Consistent marginals for the spin-(½, 1) XXZ sawtooth chain with single-ion anisotropy

Each cell n ∈ ℤ has spins aₙ and bₙ of lengths ½ and 1 (ħ = 1), and

H = Σₙ [aˣₙbˣₙ + aʸₙbʸₙ + bˣₙaˣₙ₊₁ + bʸₙaʸₙ₊₁ + 0.5 (aᶻₙbᶻₙ + bᶻₙaᶻₙ₊₁ + aᶻₙaᶻₙ₊₁) + aˣₙaˣₙ₊₁ + aʸₙaʸₙ₊₁ + (bᶻₙ)²].

Bound the ground-state energy per cell, e, by requiring a cluster's density matrix to look translation invariant.

Gaps and percentages come from the printed, rounded numbers, unless stated otherwise.

On the consecutive sites b₁, a₂, b₂, a₃, b₃ (written b₁…b₃), sharing each term equally among its copies gives

K = (1/2) (aˣ₂bˣ₂ + aʸ₂bʸ₂ + aˣ₃bˣ₃ + aʸ₃bʸ₃ + bˣ₁aˣ₂ + bʸ₁aʸ₂ + bˣ₂aˣ₃ + bʸ₂aʸ₃ + aᶻ₂aᶻ₃) + (1/4) (aᶻ₂bᶻ₂ + aᶻ₃bᶻ₃ + bᶻ₁aᶻ₂ + bᶻ₂aᶻ₃) + aˣ₂aˣ₃ + aʸ₂aʸ₃ + (1/3) [(bᶻ₁)² + (bᶻ₂)² + (bᶻ₃)²],

whose translates add up to H. The lowest sectors of K begin at −0.918 for total Sᶻ = 0 (26 states), −0.812 for ±1 (22) and −0.426 for ±2 (13). So e ≥ −0.918 (bounds are verified and rounded outwards). Averaged over translations, the true state has the same reduced density matrix (marginal) on b₁a₂b₂ and b₂a₃b₃, and minimizing ⟨K⟩ under that condition raises the bound to −0.747. To see what matters, each row below requires one more operator to have the same mean on all its copies in the cluster. Each was picked for its gain and simplicity, from up to 13 tried at that step. Any last rows that gained almost nothing are left out.

operator | copies' means in the previous optimal density matrix | e ≥ | part of the full gain so far | lost if only this row is dropped (from unrounded values)
aˣₙbˣₙ + aʸₙbʸₙ | −0.08, −0.52 | −0.846 | 42% | 47%
bˣₙaˣₙ₊₁ + bʸₙaʸₙ₊₁ | −0.46, 0.25 | −0.819 | 58% | 47%
(bᶻₙ)² | 0.17, 0.42, 0.17 | −0.757 | 94% | 21%
bˣₙaˣₙ₊₁(bᶻₙ₊₁)² + bʸₙaʸₙ₊₁(bᶻₙ₊₁)² | −0.125, −0.093 | −0.756 | 95% | 2%
(bᶻₙ)²aᶻₙ₊₁bᶻₙ₊₁ | −0.013, −0.007 | −0.755 | 95% | 1%
(bᶻₙ)²(bᶻₙ₊₁)² | 0.057, 0.067 | −0.753 | 96% | 0.7%

The multipliers of these conditions add terms that cancel between translates. Rounded, they give the certificate

K′ = 0.8 (aˣ₂bˣ₂ + aʸ₂bʸ₂) + 0.2 (aˣ₃bˣ₃ + aʸ₃bʸ₃) + 0.2 (bˣ₁aˣ₂ + bʸ₁aʸ₂) + 0.8 (bˣ₂aˣ₃ + bʸ₂aʸ₃) + 0.25 aᶻ₂bᶻ₂ + 0.25 aᶻ₃bᶻ₃ + 0.25 bᶻ₁aᶻ₂ + 0.25 bᶻ₂aᶻ₃ + aˣ₂aˣ₃ + aʸ₂aʸ₃ + 0.5 aᶻ₂aᶻ₃ + 0.1 (bᶻ₁)² + 0.7 (bᶻ₂)² + 0.2 (bᶻ₃)² − 0.2 [bˣ₁aˣ₂(bᶻ₂)² + bʸ₁aʸ₂(bᶻ₂)²] + 0.2 [bˣ₂aˣ₃(bᶻ₃)² + bʸ₂aʸ₃(bᶻ₃)²] − 0.5 (bᶻ₁)²aᶻ₂bᶻ₂ + 0.5 (bᶻ₂)²aᶻ₃bᶻ₃ − 0.2 (bᶻ₁)²(bᶻ₂)² + 0.2 (bᶻ₂)²(bᶻ₃)².

The lowest sectors of K′ begin at −0.7551 for total Sᶻ = 0, −0.743 for ±1 and −0.507 for ±2. So e ≥ −0.756. The last row's −0.753 uses the multipliers before rounding, and the full −0.747 uses all the conditions, in separate certificates.

Matrix-product states of bond dimension χ give e ≤ −0.690 (χ = 2), −0.716 (χ = 4) and −0.721 (χ = 8 to 32). The best product state found has −0.375, so the correlation energy is about 0.346. The table's three lower bounds impose no condition, equal means for the terms of H, and equal marginals. The gap from the third to −0.721 is given relative to the correlation energy.

best cluster tried of each length | states | no condition | terms of H | marginals | gap | time
a₁b₁a₂ | 12 | −0.920 | −0.920 | −0.920 | 58% | 0.04 s
a₁…b₂ | 36 | −0.860 | −0.763 | −0.763 | 12% | 0.05 s
b₁…b₃ | 108 | −0.918 | −0.757 | −0.747 | 7.5% | 0.1 s
a₁…b₃ | 216 | −0.807 | −0.743 | −0.737 | 4.6% | 0.2 s
b₁…b₄ | 648 | −0.802 | −0.739 | −0.735 | 4.0% | 2 s

Hence −0.735 ≤ e ≤ −0.721. The lower bound comes from the marginals on b₁…b₄, by a separate certificate that is not printed. On b₁…b₄, operators outside H close 22% of the gap left at −0.739.

uncertified mean (a selection) | optimum on 5 spins | on 7 | trial state
aˣₙbˣₙ + aʸₙbʸₙ | −0.525 | −0.521 | −0.504
bˣₙaˣₙ₊₁ + bʸₙaʸₙ₊₁ | −0.525 | −0.521 | −0.504
aᶻₙbᶻₙ | −0.129 | −0.125 | −0.121
bᶻₙaᶻₙ₊₁ | −0.129 | −0.125 | −0.121
aˣₙaˣₙ₊₁ + aʸₙaʸₙ₊₁ | 0.137 | 0.138 | 0.120
aᶻₙaᶻₙ₊₁ | −0.033 | −0.025 | −0.026
(bᶻₙ)² | 0.312 | 0.307 | 0.300
bˣₙaˣₙ₊₁(bᶻₙ₊₁)² + bʸₙaʸₙ₊₁(bᶻₙ₊₁)² | −0.112 | −0.111 | −0.108

The optimum has entropy 0.58 bits on b₁…b₃ but 1.71 on b₁a₂b₂, a drop that no translation-invariant state can have. On b₁…b₄ the drop is 0.66 bits.

With coefficient g on O = (bᶻₙ)², equal marginals within a₁…b₃ and freshly optimized trial states with χ ≤ 16 give:

g | e ≥ | e ≤ | product state | gap | ⟨O⟩ at the optimum | in the trial state
0.25 | −1.016 | −1.001 | −0.633 | 4.1% | 0.435 | 0.447
0.5 | −0.913 | −0.895 | −0.531 | 4.9% | 0.393 | 0.396
1 | −0.737 | −0.721 | −0.375 | 4.6% | 0.311 | 0.299
1.5 | −0.6061 | −0.6027 | −0.2813 | 1.1% | 0.201 | 0.178
2 | −0.5390 | −0.5353 | −0.2500 | 1.3% | 0.079 | 0.099